A two-dimensional donor in a magnetic field: moment bounds

In effective atomic units H = ½(p + A)² − 1/r in the continuum plane, with A_φ = 5r and no spin. Enclose E, the lowest level that goes as e^(imφ) with m = 0.

Bounds are rounded outwards (lower ones down, upper ones up). Gaps and percentages come from the printed numbers.

The radial potential is −1/r + 12.5r². Without the charge, the lowest radial function is g = exp(−2.5r²), at 5. Write E = 5 − b. Then b > 0, and dropping the r² term gives b ≤ 7.

The true radial function ψ is positive, so μⱼ = ∫rʲgψ dr are moments of a positive measure. Testing the equation against rʲg gives (b + 5j)μⱼ₊₁ = μⱼ + ½j²μⱼ₋₁. From μ₀ = 1,
  μ₁ = 1/b
  μ₂ = (μ₁ + ½μ₀)/(b + 5) = (2 + b)/[2b(5 + b)]
  μ₃ = (μ₂ + 2μ₁)/(b + 10) = (22 + 5b)/[2b(5 + b)(10 + b)]
  μ₄ = (μ₃ + (9/2)μ₂)/(b + 15) = (224 + 118b + 9b²)/[4b(5 + b)(10 + b)(15 + b)]
  μ₅ = (μ₄ + 8μ₃)/(b + 20) = (5504 + 1670b + 89b²)/[4b(5 + b)(10 + b)(15 + b)(20 + b)]
  μ₆ = (μ₅ + (25/2)μ₄)/(b + 25) = (123008 + 67940b + 7628b² + 225b³)/[8b(5 + b)(10 + b)(15 + b)(20 + b)(25 + b)]

So every Hankel determinant of the moments is positive. Each is cleared of positive factors here, and solved within the interval left so far.
  μ₀μ₂ − μ₁²: −10 + b² > 0, so b ≥ 3.1622.
  μ₁μ₃ − μ₂²: 180 + 50b − 4b² − b³ > 0, so b ≤ 6.9407.
  3×3, from μ₀ to μ₄: 4000 − 21000b − 12100b² − 800b³ + 510b⁴ + 91b⁵ + 4b⁶ > 0, so b ≥ 4.4922.
  3×3, from μ₁ to μ₅: 30868000 + 22388000b + 4805000b² − 135400b³ − 199420b⁴ − 30038b⁵ − 1827b⁶ − 40b⁷ > 0, so b ≤ 4.9755.
  4×4, from μ₀ to μ₆: 1663796000000 + 1612448000000b + 370641000000b² − 124205400000b³ − 77845980000b⁴ − 12619424000b⁵ + 529375000b⁶ + 492923800b⁷ + 81186800b⁸ + 6931140b⁹ + 336567b¹⁰ + 8796b¹¹ + 96b¹² > 0, so b ≥ 4.7775.

To illustrate, take b a little off the final result. At b = 4.85, μ₁ to μ₇ are 0.206186, 0.0716940, 0.0325970, 0.0178952, 0.0112141, 0.00786949 and 0.00601790, and the matrix from μ₁ has pivots 0.206, 0.00767, 4.47e-4 and −1.1e-4. So that is excluded.

Exact root isolation continues this, with abs(b) taken at the last upper bound:
last moment | degree in b | b ≥ | b ≤ | gap/abs(b) | seconds
μ₂ | 2 | 3.1 | 7.0 | 0.81 | <0.001
μ₃ | 3 | 3.1 | 7.0 | 0.81 | <0.001
μ₄ | 6 | 4.4 | 7.0 | 0.54 | 0.002
μ₅ | 7 | 4.49 | 4.98 | 0.10 | 0.003
μ₆ | 12 | 4.77 | 4.98 | 0.044 | 0.006
μ₇ | 14 | 4.777 | 4.830 | 0.011 | 0.006
μ₈ | 20 | 4.811 | 4.830 | 0.0039 | 0.01
μ₉ | 22 | 4.8115 | 4.8164 | 0.0010 | 0.02
μ₁₀ | 30 | 4.8148 | 4.8164 | 3.3e-4 | 0.04
μ₁₁ | 33 | 4.81484 | 4.81526 | 8.7e-5 | 0.05
μ₁₂ | 42 | 4.81512 | 4.81526 | 2.9e-5 | 0.09
μ₁₃ | 45 | 4.815129 | 4.815165 | 7.5e-6 | 0.1
μ₁₄ | 56 | 4.815153 | 4.815165 | 2.5e-6 | 0.2
So 0.184835 ≤ E ≤ 0.184847. First-order theory gives b ≈ √5·Γ(1/2)/Γ(1) ≈ 3.963, which understates the binding by 18%.